Ground state of a quantum graph with two independent loops and seven Dirichlet ends

The wires are AB, AM, BC, BE, CD, EF, FG, FI, GH, HM, IJ, JK, JL, KM, AO, CO, EO, GO, HO, IO, KO of length 1. On each, the Hamiltonian is −d²/dx². At an end marked O, ψ = 0. At the vertices A to M, ψ is continuous and its outgoing slopes add up to zero. Bound the lowest level λ₁.

Bounds are rounded outwards (lower ones down, upper ones up), and the tabulated energies are rounded up. Gaps come from the printed bounds.

The total length is 21, and cutting CD or JL would isolate a part from O, so rearrangement onto an interval with one free end gives λ₁ ≥ π²/1764 ≥ 0.00559.

The torsion function w solves −w″ = 1. Its vertex values, named after the vertices, obey Σ(own − neighbour's)/ℓ = Σℓ/2, summed over a vertex's wires, of lengths ℓ:

6A − 2B − 2M = 3
−2A + 6B − 2C − 2E = 3
−2B + 6C − 2D = 3
−2C + 2D = 1
−2B + 6E − 2F = 3
−2E + 6F − 2G − 2I = 3
−2F + 6G − 2H = 3
−2G + 6H − 2M = 3
−2F + 6I − 2J = 3
−2I + 6J − 2K − 2L = 3
−2J + 6K − 2M = 3
−2J + 2L = 1
−2A − 2H − 2K + 6M = 3

So (A, B, C, D, E, F, G, H, I, J, K, L, M) = (10, 12, 10, 12, 10, 12, 9, 9, 11, 15, 11, 17, 12)/4.

wire | ℓ | w, with x from the first end | maximum | ∫w | ∫w²
AB | 1 | 5/2 + x − x²/2 | 3 at B | 17/6 | 8.05
AM | 1 | 5/2 + x − x²/2 | 3 at M | 17/6 | 8.05
BC | 1 | 3 − x²/2 | 3 at B | 17/6 | 8.05
BE | 1 | 3 − x²/2 | 3 at B | 17/6 | 8.05
CD | 1 | 5/2 + x − x²/2 | 3 at D | 17/6 | 8.05
EF | 1 | 5/2 + x − x²/2 | 3 at F | 17/6 | 8.05
FG | 1 | 3 − x/4 − x²/2 | 3 at F | 65/24 | 7.38
FI | 1 | 3 + x/4 − x²/2 | 97/32 at x = 1/4 | 71/24 | 8.76
GH | 1 | 9/4 + x/2 − x²/2 | 19/8 at x = 1/2 | 7/3 | 5.45
HM | 1 | 9/4 + 5x/4 − x²/2 | 3 at M | 65/24 | 7.38
IJ | 1 | 11/4 + 3x/2 − x²/2 | 15/4 at J | 10/3 | 11.20
JK | 1 | 15/4 − x/2 − x²/2 | 15/4 at J | 10/3 | 11.20
JL | 1 | 15/4 + x − x²/2 | 17/4 at L | 49/12 | 16.70
KM | 1 | 11/4 + 3x/4 − x²/2 | 97/32 at x = 3/4 | 71/24 | 8.76
AO | 1 | 5/2 − 2x − x²/2 | 5/2 at A | 4/3 | 2.30
CO | 1 | 5/2 − 2x − x²/2 | 5/2 at C | 4/3 | 2.30
EO | 1 | 5/2 − 2x − x²/2 | 5/2 at E | 4/3 | 2.30
GO | 1 | 9/4 − 7x/4 − x²/2 | 9/4 at G | 29/24 | 1.88
HO | 1 | 9/4 − 7x/4 − x²/2 | 9/4 at H | 29/24 | 1.88
IO | 1 | 11/4 − 9x/4 − x²/2 | 11/4 at I | 35/24 | 2.76
KO | 1 | 11/4 − 9x/4 − x²/2 | 11/4 at K | 35/24 | 2.76

For a positive function, the least value of −w″/w is a lower bound (Barta), so λ₁ ≥ 1/max w ≥ 0.2352. As a trial state, w gives λ₁ ≤ ∫w/∫w² ≈ 50.75/141.3, at most 0.3592.

Grounding one more vertex (ψ = 0 there) gives a lowest level of at most λ₂. The new torsion function peaks at 3.873 for A, 79/20 for B, 91/22 for C, 4.196 for D, 3.873 for E, 3.389 for F, 3.864 for G, 3.864 for H, 2.846 for I, 2.867 for J, 2.846 for K, 2.932 for L and 3.389 for M. With I grounded it has A = 12053/5347, B = 14391/5347, C = 25085/10694, D = 15216/5347, E = 10557/5347, F = 18519/10694, G = 9201/5347, H = 10323/5347, J = 10770/5347, K = 10846/5347, L = 26887/10694, M = 27495/10694 and peaks at D, so Barta gives λ₂ ≥ 0.351.

The energy of w is 50.75/141.3 ≈ 0.35916, and its variance is 21/141.3 − 0.35916² ≈ 0.01962. Temple's inequality needs λ₂ above that energy, so 0.351 is of no use with w. Each further step solves −v″ = w and replaces w by v. The table gives its energy and variance, and Temple's bound both with λ₂ ≥ 0.351 and with λ₂ ≥ 0.562, which an exact count of levels proves.

step | upper | variance | lower, with 0.351 | with 0.562 | smaller gap/upper | time so far
1 | 0.3592 | 0.01962 | no bound | 0.2624 | 27% | <1 ms
2 | 0.3517 | 0.00074 | no bound | 0.3481 | 1.0% | 2 ms
3 | 0.3499732 | 0.000216 | 0.1396 | 0.3489 | 0.31% | 4 ms
4 | 0.3494014 | 7.446×10⁻⁵ | 0.30282 | 0.34905 | 0.10% | 7 ms